Moment hierarchy for the spin-1 Heisenberg model on the square-octagon lattice, J = (0.6, 1)

Spins 1 sit on the infinite square-octagon lattice (4.8²). Its 2D cell has four sites (A1 to A4), and A4(0,−1) is A4 shifted by (0,−1) cells. Each cell's six bonds form two symmetry classes:
class 1, J₁ = 0.6: A1–A2, A1–A3, A2–A4, A3–A4 (making squares)
class 2, J₂ = 1: A1–A4(0,−1), A2–A3(1,0) (making dimers)
H = Σ J Sᵢ·Sⱼ counts each bond once, with ħ = 1. Bound the ground-state energy per site, e.

Bounds and proved ranges are rounded outwards (lower ends down, upper ends up), and a tiny safety margin can shift even round values. Gaps and percentages come from the printed numbers.

Let c₁, c₂ be the means of ⟨S·S⟩ over each class. Then e = 0.6 c₁ + 0.5 c₂. Squares give a first bound. Their four-spin terms cancel by S×S = iS, and an unbonded pair is given its extreme S·S.
Let S be A1's spin, and L₁ the sum over A2, A3 and L₂ the spin of A4(0,−1). For U = −2.88 S − 0.55 L₁ − L₂ + iS×(0.55 L₁ + L₂) and V = 2.88 + S·(0.55 L₁ + L₂),
  0 ≤ U†·U + V² = 24.8832 + 8.5965 S·L₁ + 14.28 S·L₂ + 0.9075 L₁² + 3.3 L₁·L₂ + 3L₂².
On average S·L₁ = 2c₁, S·L₂ = c₂, L₁² ≤ 6, L₁·L₂ ≤ 2 and L₂² = 2, so 17.193 c₁ + 14.28 c₂ ≥ −42.9282.
Multiplying by 0.0349 gives e ≥ −1.4982 + R, with the remainder R = −0.00004 c₁ + 0.00163 c₂ (rounded away from zero). Since c₁ ≤ 1 and c₂ ≥ −2, R ≥ −0.0033. So e ≥ −1.5015.

Any state bounds e from above. These repeat a unit along the given cell vectors, perhaps with commuting or disjoint gates on top, so that interval arithmetic can evaluate them on the infinite lattice.
optimized unit | repeated by | e ≤
eight unentangled spins | (1,1) (1,−1) | −1.1 + 10⁻⁶
eight spins with 12 commuting gates exp(−iθSᶻSᶻ), one a bond, in local axes | (1,1) (1,−1) | −1.3157
one 8-site cluster | (1,1) (1,−1) | −1.3031
two 8-site clusters joined by eight 2-site gates | (2,−2) (1,1) | −1.3557

The matrix ⟨P†Q⟩ over any list of operators is positive semidefinite in every state. A ground state averaged over symmetries keeps its energy, so entries can be equated under translations and 8 point operations, and many vanish or coincide by spin symmetries and time reversal. Optimizing over the remaining entries, or moments, is a semidefinite program, whose dual certificate is verified in interval arithmetic. The list is centred on A1, with 1 included, and reach is the sum of an operator's sites' distances from the centre, in bonds. For example, with A1, A2, A4(0,−1) as sites 0 to 2, the matrix's real part, summed over components, includes
P \ Q | S₀ | S₁ | S₂ | iS₀×S₁ | iS₀×S₂
S₀ | 2 | c₁ | c₂ | −c₁ | −c₂
S₁ | c₁ | 2 | ⟨S₁·S₂⟩ | c₁ | 0
S₂ | c₂ | ⟨S₁·S₂⟩ | 2 | 0 | c₂
iS₀×S₁ | −c₁ | c₁ | 0 | 4 − c₁ − ⟨(S₀·S₁)²⟩ | 2⟨S₁·S₂⟩ − Re⟨(S₀·S₁)(S₀·S₂)⟩
iS₀×S₂ | −c₂ | 0 | c₂ | 2⟨S₁·S₂⟩ − Re⟨(S₀·S₁)(S₀·S₂)⟩ | 4 − c₂ − ⟨(S₀·S₂)²⟩

rung | operators added (how many) | moments | e ≥ | relative gap to −1.3557 | uncertified c₁, c₂ | seconds
1 | Sᵢ to reach 1 (4) | 4 | −2.2001 | 62% | −2.00, −2.00 | <0.1
2 | Sᵢ to reach 8 (97) | 128 | −2.2001 | 62% | −2.00, −2.00 | <0.1
3 | Sᵢ·Sⱼ on bonds to reach 9 (51) | 218 | −2.2001 | 62% | −2.00, −2.00 | 0.1
4 | Sᵢ×Sⱼ on bonds to reach 9 (51) | 389 | −1.4180 | 4.6% | −1.14, −1.47 | 0.4
5 | rank-2 SᵢSⱼ on bonds to reach 9 (51) | 389 | −1.4180 | 4.6% | −1.14, −1.47 | 0.5
6 | products of spins two steps apart to reach 4 (60) | 840 | −1.4038 | 3.5% | −1.14, −1.44 | 1
7 | three-spin products to reach 4 (40) | 1398 | −1.3923 | 2.7% | −1.12, −1.44 | 2
8 | Sᵢ·Sⱼ on bonds to reach 15 (129); Sᵢ×Sⱼ on bonds to reach 15 (129); rank-2 SᵢSⱼ on bonds to reach 15 (129); products of spins two steps apart to reach 12 (420); three-spin products to reach 10 (192) | 5890 | −1.3881 | 2.4% | −1.11, −1.44 | 140
Rank 2 is the symmetric traceless part of the tensor product, and pairs two steps apart get all three products. Three-spin products live on connected triples, as Sᵢ(Sⱼ·Sₖ) and Sᵢ·(Sⱼ×Sₖ). The levels of a two-arm star require 2c₁ ≥ −3, but rungs 1, 2 and 3 have −4.00, −4.00 and −4.00. Rung 4 has −2.28.

Starting from rung 7's −1.3923, each group of operators is either dropped or extended by one shell, and the extensions' gains were used to choose rung 8:
operators | e ≥ if dropped | next reach (how many) | moments | e ≥ if extended
Sᵢ | −1.4313 | not run | – | –
Sᵢ·Sⱼ on bonds | −1.4000 | 11 (72) | 1478 | −1.3922
Sᵢ×Sⱼ on bonds | −1.4245 | 11 (72) | 1557 | −1.3917
rank-2 SᵢSⱼ on bonds | −1.3923 | 11 (72) | 1637 | −1.3923
products of spins two steps apart | −1.4001 | 6 (120) | 1687 | −1.3915
three-spin products | −1.4038 | 5 (52) | 1531 | −1.3921
Dropping Sᵢ costs most, 0.039 or 107% of that rung's gap. Of the extensions that were run, that of products of spins two steps apart gains most, 0.0008 or 2.2% of that rung's gap.

Rung 8 raises the −1.5015 worked out above to −1.3881, with a separate certificate that isn't printed. So −1.3881 ≤ e ≤ −1.3557, which is 0.2557 to 0.2881 below the unentangled state's −1.1. Quantum Monte Carlo on 1024 sites at temperature 1/20 gives an uncertified −1.3680 ± 0.0003, 62% of the way from the lower bound to the upper. Minimizing and maximizing a mean under rung 7 and e ≤ −1.3557 bounds it too.
symmetry-averaged mean | rung 8, uncertified | best trial state | proved range
c₁ | −1.111 | −1.090 | −1.293 to −0.863
c₂ | −1.443 | −1.403 | −1.675 to −1.159
S·S on A1–A4 (2 steps) | 0.818 | not run | 0.516 to 0.971
S·S on A1–A2(−1,0) (2 steps) | 0.794 | not run | 0.592 to 0.935
S·S on A1–A1(1,0) (3 steps) | −0.703 | not run | −1.039 to −0.283
S·S on A1–A1(0,1) (3 steps) | −0.735 | not run | −1.040 to −0.359
S·S on A1–A4(1,−1) (4 steps) | 0.688 | not run | not run

At other values of the spin S, rung 7 and a state with commuting gates, its repeating unit and angles chosen afresh for each row, give these bounds, beside the rung's uncertified means, all divided by S²:
S | e/S² ≥ | e/S² ≤ | relative gap | c₁ | c₂ | S·S on A1–A4
1/2 | −1.7338 | −1.5967 | 8.6% | −1.08 | −2.18 | 0.63
3/2 | −1.2864 | −1.2391 | 3.8% | −1.09 | −1.27 | 0.89
2 | −1.2365 | −1.2026 | 2.8% | −1.07 | −1.19 | 0.92
5/2 | −1.2076 | −1.1813 | 2.2% | −1.05 | −1.15 | 0.93
3 | −1.1888 | −1.1673 | 1.8% | −1.04 | −1.12 | 0.94